A lower bound worked in full for the prop-2-eniminium ion (H₂CCHCHNH₂⁺) with C1–H2 at 1.8 Å, (4e, 4o)

The model geometry is planar Cs, with these bond lengths in Å: C1–C2 1.34; C2–C3 1.42; C3–N 1.29; C1–H1 1.08; C1–H2 1.08; C2–H3 1.08; C3–H4 1.09; N–H5 1.02; N–H6 1.02. Angles: C3–C2–C1 122°, N–C3–C2 124°, H3–C2–C1 121°, H1–C1–C2 121°, H2–C1–C2 122°, H4–C3–C2 118°, H5–N–C3 121°, H6–N–C3 122°. Dihedrals: N–C3–C2–C1 180°, C3–C2–C1–H1 180°, H5–N–C3–C2 0°. From there C1–H2 is set to 1.8 Å, the pieces moving rigidly. H is the Coulomb Hamiltonian of 4 electrons in the 4 natural orbitals of a ¹A′ CASSCF/6-31G solution, with 13 inner orbitals (12 a′, 1 a″) kept full.

Orbitals (Cs labels; main atomic weights):
1 (a″): π(C1–C2); C2 2p 52%, C1 2p 40%
2 (a′): σ(C1–H2); H2 1s 46%, C1 2p 42%
3 (a′): σ*(C1–H2); H2 1s 54%, C1 2p 33%
4 (a″): π*(C1–C2); C1 2p 61%, C2 2p 33%

With E_pq = Σ_σ a†_pσ a_qσ, and leaving out the constant energy of the nuclei and inner orbitals, H = Σ h_pq E_pq + ½ Σ (pq|rs)(E_pq E_rs − δ_qr E_ps). The integrals below, rounded to whole millihartrees (mEh), define this finite model, whose lower bounds say nothing about the continuum. Those not related to them by permutation symmetry are zero.
h₁₁ = −1620, h₂₂ = −1730, h₃₃ = −1454, h₄₄ = −1431, h₁₄ = −139, h₂₃ = 182
(11|11) = 428, (22|22) = 505, (33|33) = 537, (44|44) = 472, (11|22) = 301, (11|33) = 304, (11|44) = 431, (22|33) = 506, (22|44) = 349, (33|44) = 357
(12|12) = 10, (13|13) = 9, (14|14) = 130, (23|23) = 172, (24|24) = 19, (34|34) = 19
(11|14) = −7, (11|23) = −88, (12|13) = −9, (12|24) = 13, (12|34) = −12, (13|24) = −12, (13|34) = 13, (14|22) = 87, (14|23) = −44, (14|33) = 92, (14|44) = 47, (22|23) = −8, (23|33) = 4, (23|44) = −115, (24|34) = −18

Enclose its lowest singlet energy E by a trial state and a certificate short enough to check.

Energy bounds are rounded outwards (lower ones down, upper ones up), and floors on eigenvalues and the certificate's constant are rounded down. Gaps come from the printed energies.

The determinant Φ with occupations |2200⟩ has E₀ = 2h₁₁ + 2h₂₂ + (11|11) + (22|22) + 4(11|22) − 2(12|12) = −4583. These orthogonal functions have its spin:
E₃₂²Φ/2, with coupling to Φ (23|23) = 172, lies −2h₂₂ + 2h₃₃ − (22|22) + (33|33) − 4(11|22) + 4(11|33) + 2(12|12) − 2(13|13) = 598 above it
E₄₁²Φ/2, with coupling to Φ (14|14) = 130, lies −2h₁₁ + 2h₄₄ − (11|11) + (44|44) − 4(11|22) + 4(22|44) + 2(12|12) − 2(24|24) = 596 above it
E₃₁²E₄₂²Φ/4, with coupling to Φ 0
E₃₂E₄₁Φ, with squared norm 4 and coupling to Φ −2(13|24) + 4(14|23) = −152
On Φ and these, H − E₀ has the lower triangle [0; 172, 598; 130, 0, 596; 0, 130, 172, 1212; −152, −152, −152, −152, 3478]. The coefficients 1, −0.26, −0.2, 0.06, 0.02 give E ≤ −4583 − 83.2528/1.1128 ≤ −4657.81. Full CI, which is numerically exact, gives E ≤ −4660.508, so the correlation energy E₀ − E is 77.508 mEh.

On 4 electrons, H is a sum over pairs of K = (h + h′)/3 + v, where h and h′ act on the pair's two electrons and v is their repulsion. A singlet has on average 3 singlet and 3 triplet pairs. Each costs at least K's lowest eigenvalue for its spin (the D condition). The normalized pair 11 has 2×(−1620)/3 + 428 = −652.0, and 12 has (−1620 − 1730)/3 + 301 ± 10. Here are K's blocks, as rounded lower triangles, each with a floor on its eigenvalues that was proved by exact elimination.
Singlet 11, 14, 22, 23, 33, 44: [−652.0; −75.4, −456.0; 10.0, 18.4, −648.3; −12.7, −24.0, 74.5, −383.3; 9.0, 18.4, 172.0, 91.5, −432.3; 130.0, 0.9, 19.0, −25.5, 19.0, −482.0] ≥ −746.5
Singlet 12, 13, 24, 34: [−805.7; −36.3, −711.7; 53.7, −56.0, −685.7; −56.0, 58.7, −72.3, −585.7] ≥ −831.1
Triplet 12, 13, 24, 34: [−825.7; −18.3, −729.7; −27.7, 32.0, −723.7; 32.0, −32.7, −36.3, −623.7] ≥ −835.9
Triplet 14: −716.0
Triplet 23: at least −727.4
So E ≥ −3×831.1 − 3×835.9 = −5001.0, a gap of 439% of the correlation energy.

Holes give the Q condition. The full shell has the Fock elements F₁₁ = −1620 + 428 + 2×301 − 10 + 2×304 − 9 + 2×431 − 130 = 731, F₂₂ = −1730 + 505 + 2×301 − 10 + 2×506 − 172 + 2×349 − 19 = 886, F₃₃ = −1454 + 537 + 2×304 − 9 + 2×506 − 172 + 2×357 − 19 = 1217, F₄₄ = −1431 + 472 + 2×431 − 130 + 2×349 − 19 + 2×357 − 19 = 1147, F₁₄ = 233 and F₂₃ = −201, and the energy tr(h + F) = −2254. Its 4 holes have −F for h and the same repulsion, and form 3 singlet and 3 triplet pairs.
Singlet 11, 14, 22, 23, 33, 44: [−59.3; −119.7, −65.0; 10.0, 18.4, −85.7; −12.7, −24.0, 83.4, −23.0; 9.0, 18.4, 172.0, 100.4, −274.3; 130.0, −43.4, 19.0, −25.5, 19.0, −292.7] ≥ −385.1
Singlet 12, 13, 24, 34: [−228.0; −30.0, −336.3; 22.3, −56.0, −309.7; −56.0, 27.3, −66.0, −412.0] ≥ −452.2
Triplet 12, 13, 24, 34: [−248.0; −12.0, −354.3; 3.7, 32.0, −347.7; 32.0, −1.3, −30.0, −450.0] ≥ −463.7
Triplet 14: −325.0
Triplet 23: −367.0
So E ≥ −2254 − 3×452.2 − 3×463.7 = −5001.7, a gap of 440%.

Subtracting squares first does better. Let γ_pq = ⟨E_pq⟩ and Γ_pq,rs = Σ_στ ⟨a†_pσ a†_qτ a_sτ a_rσ⟩ = Γ_qp,sr = Γ_rs,pq in a real state, so that ⟨H⟩ = Σ h_pq γ_pq + ½ Σ (pr|qs) Γ_pq,rs. ‖B‖² is ⟨B†B⟩ summed over any spin components, P†_pq = a†_p↑a†_q↓ + a†_q↑a†_p↓ (one term if p = q), and σ_pq = a†_p σ a_q with Pauli's matrices.
s₁ = ‖P†₂₂ + 0.27P†₃₃ + 0.11P†₁₁ + 0.08P†₄₄‖² = 1.0914 − 0.0121γ₁₁ − γ₂₂ − 0.0729γ₃₃ − 0.0064γ₄₄ + 0.00605Γ₁₁,₁₁ + 0.5Γ₂₂,₂₂ + 0.03645Γ₃₃,₃₃ + 0.0032Γ₄₄,₄₄ + 0.11Γ₁₁,₂₂ + 0.0297Γ₁₁,₃₃ + 0.0088Γ₁₁,₄₄ + 0.27Γ₂₂,₃₃ + 0.08Γ₂₂,₄₄ + 0.0216Γ₃₃,₄₄
s₂ = ‖P†₁₁ + 0.21P†₄₄ − 0.14P†₂₂ + 0.03P†₃₃‖² = 1.0646 − γ₁₁ − 0.0196γ₂₂ − 0.0009γ₃₃ − 0.0441γ₄₄ + 0.5Γ₁₁,₁₁ + 0.0098Γ₂₂,₂₂ + 0.00045Γ₃₃,₃₃ + 0.02205Γ₄₄,₄₄ − 0.14Γ₁₁,₂₂ + 0.03Γ₁₁,₃₃ + 0.21Γ₁₁,₄₄ − 0.0042Γ₂₂,₃₃ − 0.0294Γ₂₂,₄₄ + 0.0063Γ₃₃,₄₄
s₃ = ‖σ₂₂ − 0.92σ₁₄ + 0.19σ₄₁‖² = 0.1083γ₁₁ + 3γ₂₂ + 2.5392γ₄₄ − 1.765Γ₁₄,₁₄ − 0.8825Γ₁₄,₄₁ − 3Γ₂₂,₂₂ + 1.0488Γ₁₁,₄₄ + 2.92Γ₁₂,₂₄ + 1.46Γ₁₂,₄₂
s₄ = ‖P†₁₁ − 0.51P†₁₄ + 0.21P†₄₄‖² = 1.5643 − 1.2601γ₁₁ − 0.3042γ₄₄ + 1.2342γ₁₄ + 0.5Γ₁₁,₁₁ + 0.2601Γ₁₄,₁₄ + 0.2601Γ₁₄,₄₁ + 0.02205Γ₄₄,₄₄ − 1.02Γ₁₁,₁₄ + 0.21Γ₁₁,₄₄ − 0.2142Γ₁₄,₄₄
s₅ = ‖E₂₃ − 0.51E₁₄ + 0.32E₃₂ − 0.24E₄₁‖² = 0.0576γ₁₁ + 0.1024γ₂₂ + γ₃₃ + 0.2601γ₄₄ + 0.3177Γ₁₄,₄₁ + 1.1024Γ₂₃,₃₂ + 0.2448Γ₁₁,₄₄ − 0.8064Γ₁₂,₄₃ − 1.1736Γ₁₃,₄₂ + 0.64Γ₂₂,₃₃
s₆ = ‖P†₂₂ + 0.54P†₂₃ + 0.24P†₃₃‖² = 1.6408 − 1.2916γ₂₂ − 0.3492γ₃₃ − 1.3392γ₂₃ + 0.5Γ₂₂,₂₂ + 0.2916Γ₂₃,₂₃ + 0.2916Γ₂₃,₃₂ + 0.0288Γ₃₃,₃₃ + 1.08Γ₂₂,₂₃ + 0.24Γ₂₂,₃₃ + 0.2592Γ₂₃,₃₃
s₇ = ‖E₁₂ − 0.86E₄₃ − 0.46E₁₃‖² = γ₂₂ + 0.9512γ₃₃ − 0.92γ₂₃ + Γ₁₂,₂₁ + 0.2116Γ₁₃,₃₁ + 0.7396Γ₃₄,₄₃ − 0.92Γ₁₂,₃₁ − 1.72Γ₁₃,₂₄ + 0.7912Γ₁₃,₃₄
s₈ = ‖σ₂₃ − 0.96σ₁₄ − 0.33σ₃₂ + 0.28σ₄₁‖² = 0.2352γ₁₁ + 0.3267γ₂₂ + 3γ₃₃ + 2.7648γ₄₄ − 2Γ₁₄,₁₄ − Γ₁₄,₄₁ − 2.2178Γ₂₃,₂₃ − 1.1089Γ₂₃,₃₂ + 1.6128Γ₁₁,₄₄ − 2.3872Γ₁₂,₃₄ − 1.1936Γ₁₂,₄₃ + 4.2096Γ₁₃,₂₄ + 2.1048Γ₁₃,₄₂ + 1.98Γ₂₂,₃₃
s₉ = ‖E₁₄ + 0.54E₂₃ + 0.14E₄₁‖² = 0.0196γ₁₁ + 0.2916γ₃₃ + γ₄₄ + 1.0196Γ₁₄,₄₁ + 0.2916Γ₂₃,₃₂ + 0.28Γ₁₁,₄₄ + 0.1512Γ₁₂,₄₃ + 1.08Γ₁₃,₄₂
s₁₀ = ‖E₁₃ − 0.49E₄₃ + 0.04E₁₂‖² = 0.0016γ₂₂ + 1.2401γ₃₃ + 0.08γ₂₃ + 0.0016Γ₁₂,₂₁ + Γ₁₃,₃₁ + 0.2401Γ₃₄,₄₃ + 0.08Γ₁₂,₃₁ − 0.0392Γ₁₃,₂₄ − 0.98Γ₁₃,₃₄

In ⟨H⟩ − 80s₁ − 14s₂ − 6.3s₃ − 157.1s₄ − 94s₅ − 103s₆ − 16s₇ − 6s₈ − 30.9s₉ − 7s₁₀, these coefficients change:
constant: −1.0914×80 − 1.0646×14 − 1.5643×157.1 − 1.6408×103 ≥ −516.98
γ₁₁: −1620 + 0.0121×80 + 14 − 0.1083×6.3 + 1.2601×157.1 − 0.0576×94 − 0.2352×6 − 0.0196×30.9 ≈ −1415.18
γ₂₂: −1730 + 80 + 0.0196×14 − 3×6.3 − 0.1024×94 + 1.2916×103 − 16 − 0.3267×6 − 0.0016×7 ≈ −1563.19
γ₃₃: −1454 + 0.0729×80 + 0.0009×14 − 94 + 0.3492×103 − 0.9512×16 − 3×6 − 0.2916×30.9 − 1.2401×7 ≈ −1557.1
γ₄₄: −1431 + 0.0064×80 + 0.0441×14 − 2.5392×6.3 + 0.3042×157.1 − 0.2601×94 − 2.7648×6 − 30.9 ≈ −1470.02
γ₁₄: −278 − 1.2342×157.1 ≈ −471.89
γ₂₃: 364 + 1.3392×103 + 0.92×16 − 0.08×7 ≈ 516.1
Γ₁₁,₁₁: 214 − 0.00605×80 − 0.5×14 − 0.5×157.1 ≈ 127.97
Γ₁₂,₂₁: 10 − 16 − 0.0016×7 ≈ −6.01
Γ₁₃,₃₁: 9 − 0.2116×16 − 7 ≈ −1.39
Γ₁₄,₁₄: 431 + 1.765×6.3 − 0.2601×157.1 + 2×6 ≈ 413.26
Γ₁₄,₄₁: 130 + 0.8825×6.3 − 0.2601×157.1 − 0.3177×94 + 6 − 1.0196×30.9 ≈ 39.33
Γ₂₂,₂₂: 252.5 − 0.5×80 − 0.0098×14 + 3×6.3 − 0.5×103 ≈ 179.76
Γ₂₃,₂₃: 506 − 0.2916×103 + 2.2178×6 ≈ 489.27
Γ₂₃,₃₂: 172 − 1.1024×94 − 0.2916×103 + 1.1089×6 − 0.2916×30.9 ≈ 35.98
Γ₃₃,₃₃: 268.5 − 0.03645×80 − 0.00045×14 − 0.0288×103 ≈ 262.61
Γ₃₄,₄₃: 19 − 0.7396×16 − 0.2401×7 ≈ 5.49
Γ₄₄,₄₄: 236 − 0.0032×80 − 0.02205×14 − 0.02205×157.1 ≈ 231.97
Γ₁₁,₁₄: −14 + 1.02×157.1 ≈ 146.24
Γ₁₁,₂₂: 10 − 0.11×80 + 0.14×14 = 3.16
Γ₁₁,₃₃: 9 − 0.0297×80 − 0.03×14 ≈ 6.2
Γ₁₁,₄₄: 130 − 0.0088×80 − 0.21×14 − 1.0488×6.3 − 0.21×157.1 − 0.2448×94 − 1.6128×6 − 0.28×30.9 ≈ 45.42
Γ₁₂,₂₄: 26 − 2.92×6.3 ≈ 7.6
Γ₁₂,₃₁: −18 + 0.92×16 − 0.08×7 = −3.84
Γ₁₂,₃₄: −24 + 2.3872×6 ≈ −9.68
Γ₁₂,₄₂: 174 − 1.46×6.3 ≈ 164.8
Γ₁₂,₄₃: −88 + 0.8064×94 + 1.1936×6 − 0.1512×30.9 ≈ −9.71
Γ₁₃,₂₄: −24 + 1.72×16 − 4.2096×6 + 0.0392×7 ≈ −21.46
Γ₁₃,₃₄: 26 − 0.7912×16 + 0.98×7 ≈ 20.2
Γ₁₃,₄₂: −88 + 1.1736×94 − 2.1048×6 − 1.08×30.9 ≈ −23.68
Γ₁₄,₄₄: 94 + 0.2142×157.1 ≈ 127.65
Γ₂₂,₂₃: −16 − 1.08×103 = −127.24
Γ₂₂,₃₃: 172 − 0.27×80 + 0.0042×14 − 0.64×94 − 0.24×103 − 1.98×6 ≈ 53.7
Γ₂₂,₄₄: 19 − 0.08×80 + 0.0294×14 ≈ 13.01
Γ₂₃,₃₃: 8 − 0.2592×103 ≈ −18.7
Γ₃₃,₄₄: 19 − 0.0216×80 − 0.0063×14 ≈ 17.18
Sharing each, unrounded, among its equal moments gives new integrals, and a new K.
Singlet 11, 14, 22, 23, 33, 44: [−687.52; −7.82, −509.15; 3.16, 18.38, −682.60; −12.73, −24.00, 31.67, −514.84; 6.20, 18.38, 53.70, 108.42, −512.84; 45.42, −20.96, 13.01, −25.46, 17.18, −516.07] ≥ −699.70
Singlet 12, 13, 24, 34: [−697.80; −3.90, −688.15; 7.55, −22.57, −643.07; −9.69, 23.45, −46.98, −646.55] ≥ −699.71
Triplet 12, 13, 24, 34: [−685.78; −0.06, −685.38; 0.05, 1.11, −681.07; 0.02, −3.25, −10.98, −657.52] ≥ −685.84
Triplet 14: at least −587.81
Triplet 23: at least −586.81
So E ≥ −516.98 − 3×699.71 − 3×685.84 = −4673.63, a gap of 17%, and with the short trial state −4673.63 ≤ E ≤ −4657.81.

What each square buys, with the weights optimized afresh each time:
square | E ≥ with those up to it | E ≥ with all but it
s₁ | −4824.6 | −4697.9
s₂ | −4804.8 | −4679.6
s₃ | −4788.3 | −4697.9
s₄ | −4773.2 | −4759.0
s₅ | −4735.2 | −4747.8
s₆ | −4693.5 | −4735.1
s₇ | −4681.5 | −4687.4
s₈ | −4676.7 | −4681.2
s₉ | −4674.7 | −4675.0
s₁₀ | −4673.1 | −4674.7

A semidefinite program over all squares of aa, a†a† and a†a (DQG) certifies −4663.66 (a gap of 4.1%, in 0.03 s). Adding T1 and T2′, the sums of two squares of cubic operators whose three-electron terms cancel, gives −4660.622 (a gap of 0.15%, in 0.08 s).